Building a superpotential for a potential that changes its power in two dimensions, one function at a time

In the continuum in two dimensions, H = −∇² + V(r) (ħ = 1, mass ½), with V(r) = 0.5r²/(1 + r). Bound the lowest level E with m = 0 and with |m| = 1 by factorizing H. Errors are relative to the kinetic energy.

Bounds are rounded outwards (lower ones down, upper ones up). Errors come from the printed numbers, unless stated otherwise.

For m = 0 and any φ(r), let A = d/dr − 1/(2r) + φ. On reduced radial functions H = A†A + L, where L = V + φ′ + φ/r − φ², so E ≥ inf L (Barta), as A†A ≥ 0. If the solution of Au = 0 has a finite norm and energy, it gives the upper bound ⟨L⟩. Maximizing inf L is a convex problem. Of 32 candidate terms, each step adds the one that does best and can be rounded and proved in interval arithmetic, with near ties going to the shorter formula. A few of the others, picked by rank, are compared with it, using unrounded and uncertified optima. The tables give each step's bounds, L at a few radii, and the time to round and prove the lower bound. Errors are measured from the middle of the node count's interval.

1. Alone, r/(25 + r²) leaves an error of 12%. Using r e^(−0.04r²) instead would make it 1.2 times as large, and using r e^(−0.2r) instead would make it 1.4 times as large. With φ = 9.8r/(25 + r²), L = 0.5r²/(1 + r) + 19.6/(25 + r²) − 115.64r²/(25 + r²)² ≥ 0.779, tightest at r ≈ 2.5. Here u = √r (25 + r²)^(−4.9).
2. Adding r e^(−r²) removes 61% of the error. That gain would be 93% as large with r e^(−2r), 77% with a constant and under 1% with 1/r. With φ = 9.34r/(25 + r²) + 0.028r e^(−r²), L = 0.5r²/(1 + r) + 18.68/(25 + r²) − 105.9156r²/(25 + r²)² + 0.056e^(−r²) − 0.056r²e^(−r²) − 0.52304r²e^(−r²)/(25 + r²) − 0.000784r²e^(−2r²) ≥ 0.802, tightest at r ≈ 0 and 1.9. Here u = √r (25 + r²)^(−4.67) exp(0.014e^(−r²)).
3. Adding r e^(−0.04r²) removes 70% of the error. That gain would be 80% as large with r/√(25 + r²), 6.2% with √(1 + r) and under 1% with 1/r. With φ = 22.3r/(25 + r²) + 0.026r e^(−r²) − 0.5117r e^(−0.04r²), φ′ = −22.3(5 + r)(r − 5)/(25 + r²)² + 0.026(1 − 2r²)e^(−r²) + 0.020468(2r² − 25)e^(−0.04r²) and L ≥ 0.8124, tightest at r ≈ 0 and 2.0.
4. Adding r/√(25 + r²) removes 40% of the error. That gain would be 81% as large with r e^(−0.25r²). With φ = 18r/(25 + r²) + 0.0294r e^(−r²) − 0.418r e^(−0.04r²) + 0.379r/√(25 + r²), φ′ = −18(5 + r)(r − 5)/(25 + r²)² + 0.0294(1 − 2r²)e^(−r²) + 0.01672(2r² − 25)e^(−0.04r²) + 9.475/(25 + r²)^(3/2) and L ≥ 0.8142, tightest at r ≈ 0, 1.1, 2.5 and 6.2.
5. Adding r/√(1 + r²) removes 86% of the error. That gain would be 74% as large with r e^(−0.2r). With φ = 2r/(25 + r²) − 0.01r e^(−r²) − 0.1166r e^(−0.04r²) + 1.6933r/√(25 + r²) + 0.1162r/√(1 + r²), φ′ = −2(5 + r)(r − 5)/(25 + r²)² + 0.01(2r² − 1)e^(−r²) + 0.004664(2r² − 25)e^(−0.04r²) + 42.3325/(25 + r²)^(3/2) + 0.1162/(1 + r²)^(3/2) and L ≥ 0.81649, tightest at r ≈ 0, 0.95, 2.0 and 3.5.

A validated node count gives 0.816868678 < E < 0.816868679, with a kinetic energy near 0.328.
step | lower | error | upper | error | L(0.1) | L(0.68) | L(1.4) | L(2.4) | L(4) | time
1 | 0.779 | 12% | 0.8185 | 0.50% | 0.786 | 0.825 | 0.824 | 0.780 | 0.977 | 20 ms
2 | 0.802 | 4.5% | 0.8204 | 1.1% | 0.804 | 0.809 | 0.803 | 0.808 | 1.047 | 50 ms
3 | 0.8124 | 1.4% | 0.816920 | 0.016% | 0.8139 | 0.8187 | 0.8125 | 0.8143 | 0.8671 | 90 ms
4 | 0.8142 | 0.81% | 0.8168741 | 0.0017% | 0.8156 | 0.8186 | 0.8153 | 0.8144 | 0.8372 | 0.1 s
5 | 0.81649 | 0.12% | 0.81686899 | 0.000095% | 0.81729 | 0.81711 | 0.81671 | 0.81661 | 0.81699 | 0.2 s

Refitting without one term multiplies the final unrounded error by 1.2 (r/(25 + r²)), 2.0 (r e^(−r²)), 1.7 (r e^(−0.04r²)), 8.7 (r/√(25 + r²)) and 6.8 (r/√(1 + r²)).

For |m| = 1, L = V + φ′ + 3φ/r − φ².

1. Alone, r e^(−0.1r) leaves an error of 2.1%. Using r/(25 + r²) instead would make it 5.1 times as large, and using r/√(25 + r²) instead would make it 6.5 times as large. With φ = 0.376r e^(−0.1r), L = 1.504e^(−0.1r) − 0.0376r e^(−0.1r) − 0.141376r²e^(−0.2r) + 0.5r²/(1 + r) ≥ 1.454, tightest at r ≈ 2.6.
2. Adding r e^(−0.04r²) removes 87% of the error. That gain would be 89% as large with r/(25 + r²). With φ = 0.433r e^(−0.1r) − 0.05225r e^(−0.04r²), L = 1.732e^(−0.1r) − 0.0433r e^(−0.1r) − 0.187489r²e^(−0.2r) + 0.5r²/(1 + r) − 0.209e^(−0.04r²) + 0.00418r²e^(−0.04r²) + 0.0452485r²e^(−0.02r(5 + 2r)) − 0.0027300625r²e^(−0.08r²) ≥ 1.4643, tightest at r ≈ 1.1 and 3.4.
3. Adding r/(25 + r²) removes 78% of the error. That gain would be 55% as large with r e^(−0.25r²). With φ = 0.39r e^(−0.1r) − 0.1185r e^(−0.04r²) + 2.666r/(25 + r²), φ′ = 0.039(10 − r)e^(−0.1r) + 0.00474(2r² − 25)e^(−0.04r²) − 2.666(5 + r)(r − 5)/(25 + r²)² and L ≥ 1.46554, tightest at r ≈ 1.0 and 2.5.

A validated node count gives 1.46589617 < E < 1.46589618, with a kinetic energy near 0.569.
step | lower | error | upper | error | L(0.6) | L(1.5) | L(2.4) | L(3.5) | L(5) | time
1 | 1.454 | 2.1% | u ∉ L² | – | 1.463 | 1.460 | 1.455 | 1.468 | 1.581 | 20 ms
2 | 1.4643 | 0.28% | u ∉ L² | – | 1.4689 | 1.4649 | 1.4655 | 1.4644 | 1.4829 | 60 ms
3 | 1.46554 | 0.063% | 1.4658998 | 0.00064% | 1.46775 | 1.46586 | 1.46558 | 1.46585 | 1.46776 | 90 ms

At step 3 the dual optimum (uncertified), the lowest-energy distribution that these terms can't rule out, puts probabilities 0.231, 0.602 and 0.167 at r ≈ 1.03, 2.54 and 4.23. Its ⟨r⟩ ≈ 2.47 and ⟨V⟩ ≈ 0.895 compare with the true 2.48 and 0.897.

These factorizations alone put the excitation energy between 0.64867 and 0.64941.